Diamagnetism and the Landau bound combined

(a) A particle in the plane has H = Π² + V, where Π = p − A and ħ = 2m = 1. The field curl A is B = 6r + 6, and V = r⁴ − 3r². Enclose its lowest energy E₀ over all angular momenta.
(b) As in (a), with V = 2r⁴ − 3r².
(c) As in (a), with V = 3r⁴ − 3r².

Bounds are rounded outwards (lower ones down, upper ones up). Gaps and percentages come from the rounded numbers as printed.

(a) As [Π₁, Π₂] = iB, Π² − B is a square. By the diamagnetic inequality also Π² ≥ div W − W² for any radial field W, with div W = W′ + W/r. Mixing them in shares θ and 1 − θ gives H ≥ U = V + θB + (1 − θ)(div W − W²).

θ = 1 has U = r⁴ − 3r² + 6r + 6, and
  U − 6 = r⁴ − 3r² + 6r = r(r − 3/2)²(r + 8/3) + r³/3 + 11r²/4 ≥ 0
so E₀ ≥ 6.

θ = 0 with W = r²/2 has
  U = r⁴ − 3r² + (3r/2 − r⁴/4) = 3r⁴/4 − 3r² + 3r/2
  U + 7/6 = 3r⁴/4 − 3r² + 3r/2 + 7/6 = r(r − 4/3)²(3r/4 + 2) + (r − 37/36)² + 143/1296 ≥ 0
so E₀ ≥ −7/6 > −1.167.

θ = 9/10 with W = 3r + 3/2 has
  U = r⁴ − 3r² + (9/10)(6r + 6) + (1/10)(−9r² − 9r + 15/4 + 3/(2r)) = r⁴ − 39r²/10 + 9r/2 + 231/40 + 3/(20r)
  r(U − 36/5) = r⁵ − 39r³/10 + 9r²/2 − 57r/40 + 3/20 = (r − 1)²[(r − 1/4)²(r + 12/5) + r²/10 + r/80] + 9r³/40 + r²/10 ≥ 0
so E₀ ≥ 36/5 = 7.2.

Upper bound. Take A azimuthal, of size 2r² + 3r. Radial states see the potential 5r⁴ + 12r³ + 6r². The state ψ = e^(−a²r²/2) has ⟨rⁿ⁺²⟩/⟨rⁿ⟩ = (n + 2)/(2a²) and ⟨r⟩ = √π/(2a), and kinetic energy a². So ⟨H⟩ = a² + 10/a⁴ + 9√π/a³ + 6/a², which has a minimum near a = 2.15, and a = 11/5 gives E₀ ≤ 121/25 + 6250/14641 + 1125√π/1331 + 150/121 < 8.005.

So 7.200 ≤ E₀ ≤ 8.005, a gap of 9.4% of ⟨Π²⟩ (8.53). Numerically (uncertified) E₀ ≈ 7.9672. On the same scale the lower bounds 6.000, −1.167 and 7.200 miss it by 23%, 107% and 9.0%, and the upper by 0.44%.

(b) θ = 1 has U = 2r⁴ − 3r² + 6r + 6, and
  U − 6 = 2r⁴ − 3r² + 6r = r(r − 1)²(2r + 4) + 3r² + 2r ≥ 0
so E₀ ≥ 6.

θ = 0 with W = r² + 1/3 has
  U = 2r⁴ − 3r² + (−r⁴ − 2r²/3 + 3r − 1/9 + 1/(3r)) = r⁴ − 11r²/3 + 3r − 1/9 + 1/(3r)
  r(U − 1/3) = r⁵ − 11r³/3 + 3r² − 4r/9 + 1/3 = (4/27)(r − 3/2)² + r³(r − 1)² + 2r²(r − 7/6)² + 7r²/54 ≥ 0
so E₀ ≥ 1/3 > 0.333.

θ = 9/10 with W = 9r/2 + 1 has
  U = 2r⁴ − 3r² + (9/10)(6r + 6) + (1/10)(−81r²/4 − 9r + 8 + 1/r) = 2r⁴ − 201r²/40 + 9r/2 + 31/5 + 1/(10r)
  r(U − 59/8) = 2r⁵ − 201r³/40 + 9r²/2 − 47r/40 + 1/10 = (r − 1/5)²[2r(r − 2/3)² + (52/15)(r − 5/6)² + 187r/1800 + 5/54] + 27r²/500 + 41r/2500 ≥ 0
so E₀ ≥ 59/8 = 7.375.

Upper bound. Take A azimuthal, of size 2r² + 3r. Radial states see the potential 6r⁴ + 12r³ + 6r². The state ψ = e^(−a²r²/2) has ⟨rⁿ⁺²⟩/⟨rⁿ⟩ = (n + 2)/(2a²) and ⟨r⟩ = √π/(2a), and kinetic energy a². So ⟨H⟩ = a² + 12/a⁴ + 9√π/a³ + 6/a², which has a minimum near a = 2.17, and a = 11/5 gives E₀ ≤ 121/25 + 7500/14641 + 1125√π/1331 + 150/121 < 8.091.

So 7.375 ≤ E₀ ≤ 8.091, a gap of 8.4% of ⟨Π²⟩ (8.52). Numerically (uncertified) E₀ ≈ 8.0566. On the same scale the lower bounds 6.000, 0.333 and 7.375 miss it by 24%, 91% and 8.0%, and the upper by 0.40%.

(c) θ = 1 has U = 3r⁴ − 3r² + 6r + 6, and
  U − 6 = 3r⁴ − 3r² + 6r = r(r − 1)²(3r + 6) + 6r² ≥ 0
so E₀ ≥ 6.

θ = 0 with W = r² + 1/4 has
  U = 3r⁴ − 3r² + (−r⁴ − r²/2 + 3r − 1/16 + 1/(4r)) = 2r⁴ − 7r²/2 + 3r − 1/16 + 1/(4r)
  r(U − 15/16) = 2r⁵ − 7r³/2 + 3r² − r + 1/4 = (r − 1/2)²[2(r − 1/2)² + 2r³] + 1/8 ≥ 0
so E₀ ≥ 15/16 > 0.937.

θ = 9/10 with W = 5r + 1 has
  U = 3r⁴ − 3r² + (9/10)(6r + 6) + (1/10)(−25r² − 10r + 9 + 1/r) = 3r⁴ − 11r²/2 + 22r/5 + 63/10 + 1/(10r)
  r(U − 37/5) = 3r⁵ − 11r³/2 + 22r²/5 − 11r/10 + 1/10 = (r − 2/3)²[(18/5)(r − 1/4)² + 3r³ + 63r²/160] + r⁴/160 + 7r³/24 ≥ 0
so E₀ ≥ 37/5 = 7.4.

Upper bound. Take A azimuthal, of size 2r² + 3r. Radial states see the potential 7r⁴ + 12r³ + 6r². The state ψ = e^(−a²r²/2) has ⟨rⁿ⁺²⟩/⟨rⁿ⟩ = (n + 2)/(2a²) and ⟨r⟩ = √π/(2a), and kinetic energy a². So ⟨H⟩ = a² + 14/a⁴ + 9√π/a³ + 6/a², which has a minimum near a = 2.19, and a = 9/4 gives E₀ ≤ 81/16 + 3584/6561 + 64√π/81 + 32/27 < 8.195.

So 7.400 ≤ E₀ ≤ 8.195, a gap of 9.3% of ⟨Π²⟩ (8.52). Numerically (uncertified) E₀ ≈ 8.1433. On the same scale the lower bounds 6.000, 0.937 and 7.400 miss it by 25%, 85% and 8.7%, and the upper by 0.61%.